Bounds on the magnetization curve of the spin-1/2 Heisenberg antiferromagnet on the bond-decorated dice lattice, J = (1, 1)

Spins 1/2 sit on the infinite dice lattice with an extra site on every bond. Its 2D cell has nine sites (A, B1, B2, C1 to C6), and C1(1,0) is C1 shifted by (1,0) cells. Each cell's twelve bonds form two symmetry classes:
class 1, J₁ = 1: B1–C1, B1–C2, B1–C3, B2–C4, B2–C5, B2–C6 (making three-arm stars)
class 2, J₂ = 1: A–C1(1,0), A–C2, A–C3(0,1), A–C4, A–C5(1,−1), A–C6(1,0) (making six-arm stars)
H = Σ J Sᵢ·Sⱼ − h Σ Sᶻᵢ counts each bond once, with ħ = 1. Bound the ground-state energy per site e at every h ≥ 0, and the field h* at which all spins become polarized.

Decimal bounds and ranges are rounded outwards (lower ends down, upper ends up). Gaps and the trial energy's size come from the rounded bounds.

Let c₁, c₂ be the mean of ⟨S·S⟩ over each class, and m that of ⟨Sᶻ⟩, which by site letter is m = (1/9)m(A) + (2/9)m(B) + (2/3)m(C). Then e = (2/3)c₁ + (2/3)c₂ − hm. A piece with total spin T has Tᶻ ≤ T, so any rising line under its levels, plotted against T, is an operator inequality in Tᶻ. Averaged over the piece's symmetry copies, it holds for these means in any state. S₁, S₂, … are a piece's spins as listed, and a sum of spins shares its letter with its quantum number.

The bond B1–C1 has levels −3/4, 1/4 at T = 0, 1, so c₁ ≥ max[−3/4, m(B) + m(C) − 3/4].
The bond A–C1(1,0) likewise gives c₂ ≥ max[−3/4, m(A) + m(C) − 3/4].
(a) On the six-arm star {A, C2, C4, C1(1,0), C3(0,1), C6(1,0), C5(1,−1)}, K = S₂+…+S₇ and T = S₁+K give S₁·K = (1/2)T(T+1) − (1/2)K(K+1) − 3/8. Its lowest level for each T is −1, −3/2, −2, 3/2 at T = 1/2, 3/2, 5/2, 7/2, and Tᶻ averages to m(A) + 6m(C). So
  6c₂ ≥ max[−2, (7/2)m(A) + 21m(C) − 43/4].
(b) On the three-arm star {B1, C1, C2, C3}, K = S₂+S₃+S₄ and T = S₁+K give S₁·K = (1/2)T(T+1) − (1/2)K(K+1) − 3/8. Its lowest level for each T is −3/4, −5/4, 3/4 at T = 0, 1, 2, and Tᶻ averages to m(B) + 3m(C). So
  3c₁ ≥ max[−5/4, 2m(B) + 6m(C) − 13/4].

Minimizing e under these, with c₁ ≤ 1/4, c₂ ≤ 1/4, |m(A)| ≤ 1/2, |m(B)| ≤ 1/2 and |m(C)| ≤ 1/2, gives a broken line:
h | optimal c₁, c₂ | optimal m(A), m(B), m(C) | e ≥
0 to 24/11 | −5/12, −1/3 | 1/12, 0, 1/3 | −1/2 − (25/108)h
24/11 to 3 | −1/12, −1/3 | 0, 1/4, 5/12 | −5/18 − (1/3)h
3 to 4 | 1/6, −1/3 | 0, 1/2, 5/12 | −1/9 − (7/18)h
above 4 | 1/4, 1/4 | 1/2, 1/2, 1/2 | 1/3 − (1/2)h
As e is concave in h, and its slope is at least −1/2, only the corners need proof, each by a positive combination of the inequalities:
  h = 0: e = (2/3)c₂ + (2/3)c₁ ≥ −2/9 − 5/18 = −1/2
  h = 24/11: e = (4/33)(c₁ − m(B) − m(C)) + (8/33)(c₂ − m(A) − m(C)) + (14/33)c₂ + (2/11)(3c₁ − 2m(B) − 6m(C)) ≥ −1/11 − 2/11 − 14/99 − 13/22 = −199/198
  h = 3: e = (2/3)(c₁ − m(B) − m(C)) + (2/15)(c₂ − m(A) − m(C)) + (4/21)c₂ + (1/35)(12c₂ − 7m(A) − 42m(C)) ≥ −1/2 − 1/10 − 4/63 − 43/70 = −23/18
  h = 4: e = (2/9)(−m(B)) + (2/3)(c₁ − m(B) − m(C)) + (2/15)(c₂ − m(A) − m(C)) + (2/45)(12c₂ − 7m(A) − 42m(C)) ≥ −1/9 − 1/2 − 1/10 − 43/45 = −5/3

Trial states give upper bounds. In the cone state the spins have azimuth 0° at A, 0° at B1, 0° at B2, 180° at C1, 180° at C2, 180° at C3, 180° at C4, 180° at C5, 180° at C6 in every cell, and one polar angle θ. So e ≤ −(1/3) sin²θ + (1/3) cos²θ − (1/2)h cos θ, which is least at cos θ = (3/8)h, up to 1.
State 1 has A, B1 and B2 down and the rest up: c₁ = −1/4, c₂ = −1/4 and m = 1/6, so e ≤ −1/3 − (1/6)h.
State 2 has A down and the rest up: c₁ = 1/4, c₂ = −1/4 and m = 7/18, so e ≤ −(7/18)h.
State 3 has all spins up: c₁ = 1/4, c₂ = 1/4 and m = 1/2, so e ≤ 1/3 − (1/2)h.

The pieces are added one at a time below. Gaps are relative to 0.333, the size of the trial energy at h = 0. The last column is what the inequalities allow once e is at most the trial energy, before that is rounded.
h | e ≥ from bonds | with (a) | with (b) | e ≤ | gap | m over its saturated value
0 | −1.000 | −0.723 | −0.500 | −0.333 (state 1) | 50% | ≤ 0.62
1 | −1.167 | −0.908 | −0.732 | −0.500 (state 1) | 70% | ≤ 0.78
2 | −1.334 | −1.093 | −0.963 | −0.777 (state 2) | 56% | 0.27 to 0.89
3 | −1.500 | −1.278 | −1.278 | −1.166 (state 3) | 34% | 0.44 to 1.00

Above h = 4 the lower bound equals the polarized state's energy, so h* ≤ 4. The cone is lower than that state up to h = 8/3. Small tilts εu, with u = 9, 1, 1, −2, −2, −2, −2, −2, −2 on A, B1, B2, C1, C2, C3, C4, C5, C6, do better. As Σ(uᵢ − uⱼ)² is 54 and 726 by class, they change a cell's energy by ε²/2 times hΣSᵢuᵢ² − ΣJSᵢSⱼ(uᵢ − uⱼ)² = (107/2)h − 195, which is negative for h < 390/107. So 3.644 ≤ h* ≤ 4.000.